Two-photon Rabi model: bounds on ⟨σz⟩

A doublet (σz = ±1, σ₊ = σ₋† = |↑⟩⟨↓|) couples to an untruncated oscillator a. In units of a's quantum,
H = a†a + 2.5σz + 0.3(a² + a†²)(σ₊ + σ₋).
Enclose ⟨σz⟩ in the lowest of the states that H connects to |0,↓⟩ (no quanta).

Bounds are rounded outwards (lower ones down, upper ones up), and pivots are rounded down. Widths come from the printed numbers.

a²σ₊ annihilates |0,↓⟩, and a†²σ₊ and a†²σ₋ alternately generate |0,↓⟩, |2,↑⟩, |4,↓⟩, |6,↑⟩, |8,↓⟩, …. In this chain d(n) = ⟨n|H|n⟩ and β(n) = ⟨n−1|H|n⟩², counting sites from 0.
|4j,↓⟩: d(2j) = 4j − 2.5, β(2j) = 0.09(4j)(4j−1).
|4j+2,↑⟩: d(2j+1) = (4j+2) + 2.5 = 4j + 4.5, β(2j+1) = 0.09(4j+2)(4j+1).
Thus d = −2.5, 4.5, 1.5, 8.5, 5.5, 12.5, 9.5, 16.5, … and β = 0, 0.18, 1.08, 2.7, 5.04, 8.1, 11.88, 16.38, ….

The lowest state is a trial state for H + εσz, whose lowest level therefore obeys E(ε) ≤ E(0) + ε⟨σz⟩. So E(0) is needed from above, and E(±ε) from below. The state ψ = (500, −31, 9, −1) has Σψ² = 251043 and Σdψ² = −625000 + 4324.5 + 121.5 + 8.5 = −620545.5, and the links subtract 2(15500√0.18 + 279√1.08 + 9√2.7) ≥ 13761, so ⟨H⟩ ≤ (−620545.5 − 13761)/251043 ≤ −2.5266. Its own value of σz, (−250000 + 961 − 81 + 1)/251043 ≈ −0.992, is no bound.

For ε = 0.05, d(2j) = 4j − 2.55 and d(2j+1) = 4j + 4.55. For any weight q > 0, a link can lower the energy by at most qψ(n)² + (β/q)ψ(n−1)², by a completed square. So H ≥ diag R, with R(n) = d(n) − q(n) − β(n+1)/q(n+1) and q(0) = 0. The weights q(2j) = 0.8(4j) and q(2j+1) = 0.8(4j+2) give
R(2j) = 4j − 2.55 − 0.8(4j) − 0.1125(4j+1) = 0.35j − 2.6625,
R(2j+1) = 4j + 4.55 − 0.8(4j+2) − 0.1125(4j+3) = 0.35j + 2.6125.
Beyond site 3, R(n) ≥ R(4) = −1.9625 ≥ x = −2.5765, so there the pivots of H − x, eliminated inwards by p(n) = d(n) − x − β(n+1)/p(n+1), are at least q(n). From q(4) = 6.4, rounding down:
p(3): 11.1265 − 5.04/6.4 → 10.339
p(2): 4.0265 − 2.7/10.339 → 3.7653
p(1): 7.1265 − 1.08/3.7653 → 6.8396
p(0): 0.0265 − 0.18/6.8396 → 0.0001
All are positive, so E(0.05) ≥ −2.5765.

For ε = −0.05, d(2j) = 4j − 2.45 and d(2j+1) = 4j + 4.45. The same q gives R(2j) = 0.35j − 2.5625 and R(2j+1) = 0.35j + 2.5125. Beyond site 3, R(n) ≥ R(4) = −1.8625 ≥ x = −2.4773, and from q(4) = 6.4:
p(3): 10.9273 − 5.04/6.4 → 10.1398
p(2): 4.0273 − 2.7/10.1398 → 3.761
p(1): 6.9273 − 1.08/3.761 → 6.6401
p(0): 0.0273 − 0.18/6.6401 → 0.0001
So E(−0.05) ≥ −2.4773.

Hence ⟨σz⟩ ≥ (−2.5765 + 2.5266)/0.05 = −0.998 and ⟨σz⟩ ≤ (−2.5266 + 2.4773)/0.05 = −0.986. With more digits in the energies:
last site kept | ε | lower | upper | width/range of σz
1 | ±0.1 | −1.006 | −0.978 | 0.014
1 | ±0.01 | −1.13 | −0.86 | 0.14
1 | ±0.001 | −2.28 | 0.30 | 1.3
3 | ±0.1 | −0.99238 | −0.99179 | 3.0e-4
3 | ±0.01 | −0.9927 | −0.9915 | 6.0e-4
3 | ±0.001 | −0.998 | −0.986 | 0.0060
7 | ±0.1 | −0.99233 | −0.99185 | 2.4e-4
7 | ±0.01 | −0.992117 | −0.992070 | 2.4e-5
7 | ±0.001 | −0.9920963 | −0.9920910 | 2.7e-6

The curvature −E″(0) ≈ 0.0047 adds about 0.0047|ε| to the width at small ε, while errors in the energies are divided by |ε|. From the row with last site 7 and ε = ±0.001, −0.9920963 ≤ ⟨σz⟩ ≤ −0.9920910.